Bounds on the magnetization curve of the spin-1/2 Heisenberg antiferromagnet on a bond-depleted checkerboard lattice, J = (1/3, 1)

Spins 1/2 sit on an infinite checkerboard lattice with 1/2 of its bonds removed. Its 2D cell has four sites (A1, A2, B1, B2), and B1(−1,−1) is B1 shifted by (−1,−1) cells. Each cell's six bonds form two symmetry classes:
class 1, J₁ = 1/3: A1–B1, A1–B1(−1,−1), A2–B2, A2–B2(1,−1) (making chains)
class 2, J₂ = 1: A1–A2, A1–A2(0,1) (making chains)
H = Σ J Sᵢ·Sⱼ − h Σ Sᶻᵢ counts each bond once, with ħ = 1. Bound the ground-state energy per site e at every h ≥ 0, and the field h* at which all spins become polarized.

Decimal bounds and ranges are rounded outwards (lower ends down, upper ends up). Gaps and the trial energy's size come from the rounded bounds.

Let c₁, c₂ be the mean of ⟨S·S⟩ over each class, and m that of ⟨Sᶻ⟩, which by site letter is m = (1/2)m(A) + (1/2)m(B). Then e = (1/3)c₁ + (1/2)c₂ − hm. A piece with total spin T has Tᶻ ≤ T, so any rising line under its levels, plotted against T, is an operator inequality in Tᶻ. Averaged over the piece's symmetry copies, it holds for these means in any state. S₁, S₂, … are a piece's spins as listed, and a sum of spins shares its letter with its quantum number.

The bond A1–B1 has levels −3/4, 1/4 at T = 0, 1, so c₁ ≥ max[−3/4, m(A) + m(B) − 3/4].
The bond A1–A2 likewise gives c₂ ≥ max[−3/4, 2m(A) − 3/4].
(a) On the three-arm star {A1, A2, B1, A2(0,1)}, K = S₂+S₃+S₄ and T = S₁+K give S₁·K = (1/2)T(T+1) − (1/2)K(K+1) − 3/8. Its lowest level for each T is −3/4, −5/4, 3/4 at T = 0, 1, 2, and Tᶻ averages to 3m(A) + m(B). So
  c₁ + 2c₂ ≥ max[−5/4, 6m(A) + 2m(B) − 13/4].
(b) On the two-arm star {A1, B1, B1(−1,−1)}, K = S₂+S₃ and T = S₁+K give S₁·K = (1/2)T(T+1) − (1/2)K(K+1) − 3/8. Its lowest level for each T is −1, 1/2 at T = 1/2, 3/2, and Tᶻ averages to m(A) + 2m(B). So
  2c₁ ≥ max[−1, (3/2)m(A) + 3m(B) − 7/4].
(c) The two-arm star {A1, A2, A2(0,1)} has the levels of (b), and Tᶻ averages to 3m(A). So
  2c₂ ≥ max[−1, (9/2)m(A) − 7/4].

Minimizing e under these, with c₁ ≤ 1/4, c₂ ≤ 1/4, |m(A)| ≤ 1/2 and |m(B)| ≤ 1/2, gives a broken line:
h | optimal c₁, c₂ | optimal m(A), m(B) | e ≥
0 to 1/6 | −1/2, −3/8 | 0, 1/4 | −17/48 − (1/8)h
1/6 to 4/13 | −13/44, −21/44 | 3/22, 7/22 | −89/264 − (5/22)h
4/13 to 1 | −1/4, −1/2 | 1/8, 17/48 | −1/3 − (23/96)h
1 to 5/2 | −1/32, −1/2 | 1/8, 1/2 | −25/96 − (5/16)h
above 5/2 | 1/4, 1/4 | 1/2, 1/2 | 5/24 − (1/2)h
As e is concave in h, and its slope is at least −1/2, only the corners need proof, each by a positive combination of the inequalities:
  h = 0: e = (1/4)(c₁ + 2c₂) + (1/12)c₁ ≥ −5/16 − 1/24 = −17/48
  h = 1/6: e = (1/12)(c₁ − m(A) − m(B)) + (1/4)(c₁ + 2c₂) ≥ −1/16 − 5/16 = −3/8
  h = 4/13: e = (1/26)(c₂ − 2m(A)) + (3/13)(c₁ + 2c₂) + (1/39)(4c₁ − 3m(A) − 6m(B)) ≥ −3/104 − 15/52 − 7/78 = −127/312
  h = 1: e = (1/8)(c₂ − 2m(A)) + (1/12)(4c₁ − 3m(A) − 6m(B)) + (3/8)c₂ ≥ −3/32 − 7/24 − 3/16 = −55/96
  h = 5/2: e = (3/4)(−m(B)) + (1/2)(c₂ − 2m(A)) + (1/12)(4c₁ − 3m(A) − 6m(B)) ≥ −3/8 − 3/8 − 7/24 = −25/24

Trial states give upper bounds. In the cone state the spins have azimuth 0° at A1, 180° at A2, 180° at B1, 0° at B2 in every cell, and one polar angle θ. So e ≤ −(5/24) sin²θ + (5/24) cos²θ − (1/2)h cos θ, which is least at cos θ = (3/5)h, up to 1.
State 1 has A1 and B2 down and the rest up: c₁ = −1/4, c₂ = −1/4 and m = 0, so e ≤ −5/24.
State 2 has A1 down and the rest up: c₁ = 0, c₂ = −1/4 and m = 1/4, so e ≤ −1/8 − (1/4)h.
State 3 has all spins up: c₁ = 1/4, c₂ = 1/4 and m = 1/2, so e ≤ 5/24 − (1/2)h.

The pieces are added one at a time below. Gaps are relative to 0.208, the size of the trial energy at h = 0. The last column is what the inequalities allow once e is at most the trial energy, before that is rounded.
h | e ≥ from bonds | with (a) | with (b) | with (c) | e ≤ | gap | m over its saturated value
0 | −0.625 | −0.375 | −0.355 | −0.355 | −0.208 (state 1) | 71% | ≤ 0.67
0.5 | −0.625 | −0.475 | −0.463 | −0.454 | −0.250 (state 2) | 98% | ≤ 0.80
1 | −0.709 | −0.625 | −0.608 | −0.573 | −0.375 (state 2) | 95% | 0.04 to 0.89
1.5 | −0.834 | −0.775 | −0.753 | −0.730 | −0.545 (cone) | 89% | 0.25 to 1.00
2 | −0.959 | −0.925 | −0.897 | −0.886 | −0.791 (state 3) | 46% | 0.45 to 1.00

Above h = 5/2 the lower bound equals the polarized state's energy, so h* ≤ 5/2. The cone is lower than that state up to h = 5/3. Small tilts εu, with u = −6, 6, 1, −1 on A1, A2, B1, B2, do better. As Σ(uᵢ − uⱼ)² is 196 and 288 by class, they change a cell's energy by ε²/2 times hΣSᵢuᵢ² − ΣJSᵢSⱼ(uᵢ − uⱼ)² = 37h − 265/3, which is negative for h < 265/111. So 2.387 ≤ h* ≤ 2.500.